Limits on short-range order in an alloy on the stacked triangular lattice

The infinite stacked triangular lattice consists of the integer points (x, y, z), with metric R² = x² + xy + y² + 2z². A fraction θ of the sites hold solute atoms (n = 1), and the rest host atoms (n = 0). Each symmetry class of pairs has a mean P = ⟨nᵢnⱼ⟩ and a Warren–Cowley parameter α = (P − θ²)/(θ − θ²).

class | R² | example | pairs per site
1 | 1 | (0,0,0) to (1,0,0) | 3
2 | 2 | (0,0,0) to (0,0,1) | 1
3 | 3 | (0,0,0) to (1,0,1), Δz = ±1 | 6
4 | 4 | (0,0,0) to (2,0,0) | 3

Bound α₄ from both sides, over all arrangements with (θ, α₁, α₂, α₃) = (1/2, −0.3, −1, 0.3), (1/2, 0.4, 0.1, −0.1), (1/4, −0.2, −0.1, 0.1), (1/3, −0.4, −0.2, 0.1) or (1/5, −0.2, 0.3, −0.25).

An inequality that holds in every state of a small cluster can be averaged over all the cluster's symmetry images. That makes it a linear constraint on the moments (θ, P₁, P₂, P₃, P₄) in any configuration, periodic or not. Below, a, b, c, … are the values on a cluster's sites, in order, and brackets give the classes of their pairs. Coexisting domains of periodic structures attain any weighted mean of their moments.

For (1/2, −0.3, −1, 0.3), P = (1 + α)/4.
On the equilateral triangle a (0,0,0), b (1,0,0), c (0,1,0) [all pairs in class 1], the integer N = a+b+c has ⟨N⟩ = 3θ and ⟨N²⟩ = 3θ + 6P₁, so (N−1)(N−2) ≥ 0 gives L₁ = 1 − 3θ + 3P₁ ≥ 0.
P₁ = (3θ + L₁ − 1)/3 ≥ 1/6, so α₁ ≥ −1/3. Let I be solute atoms only where x − y − z ≡ 0 mod 3 (3-site cell, space group R-3m), with moments (1/3, 0, 0, 1/6, 0). Let II be host atoms only where x − y ≡ 0 mod 3 (3-site cell, space group P6/mmm), with moments (2/3, 1/3, 2/3, 1/3, 1/3). The mixture (1/2) I + (1/2) II attains it.
On (0,0,0), (1,0,0) [in class 1], L₂ = ⟨b(1−a)⟩ = θ − P₁ ≥ 0.
P₁ = θ − L₂ ≤ 1/2, so α₁ ≤ 1. Let III be the pure host, with moments (0, 0, 0, 0, 0). Let IV be the pure solute, with moments (1, 1, 1, 1, 1). The mixture (1/2) III + (1/2) IV attains it.

Now fix α₁ = −0.3, so that P₁ = 7/40.
Trivially P₂ ≥ 0, so α₂ ≥ −1. Let V be solute atoms only where y + z ≡ 0 mod 2 (2-site cell, space group Immm), with moments (1/2, 1/6, 0, 1/3, 1/2). Let VI be solute atoms only where z ≡ 0 mod 2 (2-site cell, space group P6/mmm), with moments (1/2, 1/2, 0, 0, 1/2). The mixture (39/40) V + (1/40) VI attains it.
On (0,0,0), (0,0,1) [in class 2], L₃ = ⟨b(1−a)⟩ = θ − P₂ ≥ 0.
P₂ = θ − L₃ ≤ 1/2, so α₂ ≤ 1. Let VII be solute atoms only where x − y ≡ 0 mod 3 (3-site cell, space group P6/mmm), with moments (1/3, 0, 1/3, 0, 0). The mixture (1/40) III + (9/20) VII + (21/40) II attains it.

Now fix α₂ = −1, so that P₁ = 7/40 and P₂ = 0.
On the right triangle a (0,0,0), b (1,0,0), c (0,0,1) [ab in class 1; ac in 2; bc in 3], (a+b+c−1)(a+b+c−2) ≥ 0 gives L₄ = 1 − 3θ + P₁ + P₂ + P₃ ≥ 0.
P₃ = 3θ + L₄ − 1 − P₁ − P₂ ≥ 13/40, so α₃ ≥ 3/10. The mixture (39/40) V + (1/40) VI attains it.
On the sites of L₄, (a−b+c)(a−b+c−1) ≥ 0 gives L₅ = θ − P₁ + P₂ − P₃ ≥ 0.
P₃ = θ − P₁ + P₂ − L₅ ≤ 13/40, so α₃ ≤ 3/10. The mixture (39/40) V + (1/40) VI attains it.

Now fix α₃ = 0.3, so that P₁ = 7/40, P₂ = 0 and P₃ = 13/40.
On (0,0,0), (2,0,0), (0,2,0) [all pairs in class 4], (a+b+c−1)(a+b+c−2) ≥ 0 gives L₆ = 1 − 3θ + 3P₄ ≥ 0.
P₄ = (3θ + L₆ − 1)/3 ≥ 1/6, so α₄ ≥ −1/3. Let VIII be solute atoms only where 2x + y + 2z ≡ 0, 1 mod 4 (4-site cell, space group Cmcm), with moments (1/2, 1/6, 0, 1/3, 1/6). Let IX be solute atoms only where y + 2z ≡ 0, 1 mod 4 (4-site cell, space group Cmcm), with moments (1/2, 1/3, 0, 1/6, 1/6). The mixture (19/20) VIII + (1/20) IX attains it.
On (0,0,0), (2,0,0) [in class 4], L₇ = ⟨b(1−a)⟩ = θ − P₄ ≥ 0.
P₄ = θ − L₇ ≤ 1/2, so α₄ ≤ 1. The mixture (39/40) V + (1/40) VI attains it. These bounds on α₄ span 67% of a lone pair's range, −1 to 1.

For (1/2, 0.4, 0.1, −0.1), P = (1 + α)/4, so P₁ = 7/20, P₂ = 11/40 and P₃ = 9/40.
On (0,0,0), (1,0,0), (2,0,0) [ab, bc in 1; ac in 4], (a−b+c)(a−b+c−1) ≥ 0 gives L₈ = θ − 2P₁ + P₄ ≥ 0.
P₄ = 2P₁ + L₈ − θ ≥ 1/5, so α₄ ≥ −1/5. Let X be solute atoms only where 2x + y + 3z ≡ 0, 1, 2, 3 mod 8 (8-site cell, space group C2/m), with moments (1/2, 1/3, 1/8, 1/6, 1/6). Let XI be solute atoms only where y ≡ 0, 1 mod 4 (4-site cell, space group Pmma), with moments (1/2, 1/3, 1/2, 1/3, 1/6). The mixture (1/20) IX + (2/5) X + (9/20) XI + (1/10) VI attains it.
P₄ = θ − L₇ ≤ 1/2, so α₄ ≤ 1. Let XII be solute atoms only at (0,0,0), with periods (0,0,1), (2,0,0), (0,2,0) (4-site cell, space group P6/mmm), with moments (1/4, 0, 1/4, 0, 1/4). Let XIII be solute atoms only where y ≡ 0 mod 2 (2-site cell, space group Pmmm), with moments (1/2, 1/6, 1/2, 1/6, 1/2). The mixture (1/3) XII + (3/20) V + (1/20) XIII + (3/10) VI + (1/6) IV attains it. These bounds on α₄ span 60% of a lone pair's range, −1 to 1.

For (1/4, −0.2, −0.1, 0.1), P = (1 + 3α)/16, so P₁ = 1/40, P₂ = 7/160 and P₃ = 13/160.
Trivially P₄ ≥ 0, so α₄ ≥ −1/3. Let XIV be solute atoms only at (0,0,0), (3,0,0), (3,1,0), (1,1,1), with periods (0,0,2), (3,−2,1), (1,2,1) (16-site cell, space group Immm), with moments (1/4, 5/48, 0, 0, 0). Let XV be solute atoms only at (0,0,0), (2,1,0), (1,2,0), (1,3,0), with periods (0,0,1), (2,2,0), (−2,4,0) (12-site cell, space group Cmmm), with moments (1/3, 5/36, 1/3, 5/36, 0). The mixture (35/176) III + (9/44) XIV + (819/1760) I + (921/8800) VII + (117/4400) XV attains it.
P₄ = θ − L₇ ≤ 1/4, so α₄ ≤ 1. Let XVI be solute atoms only at (0,0,0), (0,1,1), (1,0,2), with periods (2,0,0), (0,2,0), (0,0,3) (12-site cell, space group P6₂22), with moments (1/4, 0, 0, 1/12, 1/4). The mixture (9/80) III + (31/40) XVI + (1/160) V + (7/80) XIII + (3/160) VI attains it. These bounds on α₄ span 100% of a lone pair's range, −1/3 to 1.

For (1/3, −0.4, −0.2, 0.1), P = (1 + 2α)/9, so P₁ = 1/45, P₂ = 1/15 and P₃ = 2/15.
Trivially P₄ ≥ 0, so α₄ ≥ −1/2. Let XVII be solute atoms only at (0,0,0), (1,0,1), (0,1,1), (1,1,1), with periods (2,0,1), (0,2,−1), (−2,2,1) (12-site cell, space group C2/m), with moments (1/3, 5/36, 0, 7/72, 0). The mixture (52/75) I + (11/75) VII + (8/75) XVII + (4/75) XV attains it.
On a (0,0,0), b (1,0,0), c (2,0,0), d (0,1,0), e (1,1,0), add these lines, whose means follow the arrows:
  −2(b + d + e) → −6θ
  2(ad + bd + be + ce + de) + ab + bc → 12P₁
  −2ac → −2P₄
Over 2⁵ states the least sum is −2, so L₉ = 1 − 3θ + 6P₁ − P₄ ≥ 0.
P₄ = 1 − 3θ + 6P₁ − L₉ ≤ 2/15, so α₄ ≤ 1/10. The mixture (4/15) XVI + (2/5) I + (1/5) VII + (2/15) V attains it. These bounds on α₄ span 40% of a lone pair's range, −1/2 to 1.

For (1/5, −0.2, 0.3, −0.25), P = (1 + 4α)/25, so P₁ = 1/125, P₂ = 11/125 and P₃ = 0.
Trivially P₄ ≥ 0, so α₄ ≥ −1/4. Let XVIII be solute atoms only where 2x − 2y + 3z ≡ 0 mod 6 (6-site cell, space group P6/mmm), with moments (1/6, 0, 0, 0, 0). The mixture (64/625) III + (348/625) XVIII + (48/625) XIV + (33/125) VII attains it.
On a (0,0,0), b (1,0,0), c (2,0,0), d (0,1,0), e (1,1,0), f (0,0,1), g (1,0,1), k (2,0,1), l (0,1,1), m (1,1,1), add:
  −2(b + d + e + g + l + m) → −12θ
  2(ad + bd + be + ce + de + fl + gl + gm + km + lm) + ab + bc + fg + gk → 24P₁
  2(bg + dl + em) + af + ck → 8P₂
  2(al + bl + bm + cm + df + dg + dm + eg + ek + el) + ag + bf + bk + cg → 24P₃
  −2(ac + fk) → −4P₄
Over 2¹⁰ states the least sum is −2, so L₁₀ = 1 − 6θ + 12P₁ + 4P₂ + 12P₃ − 2P₄ ≥ 0.
P₄ = (1 − 6θ + 12P₁ + 4P₂ + 12P₃ − L₁₀)/2 ≤ 31/250, so α₄ ≤ 21/40. Let XIX be solute atoms only at (0,0,0), with periods (2,0,0), (0,2,0), (0,0,2) (8-site cell, space group P6/mmm), with moments (1/8, 0, 0, 0, 1/8). Let XX be solute atoms only where 2y + z ≡ 0 mod 4 (4-site cell, space group Immm), with moments (1/4, 1/12, 0, 0, 1/4). The mixture (12/125) XIX + (57/125) XVIII + (44/125) XII + (12/125) XX attains it. These bounds on α₄ span 62% of a lone pair's range, −1/4 to 1.

The searches whose results were kept took 0.9 s, with candidate clusters and inequalities already listed.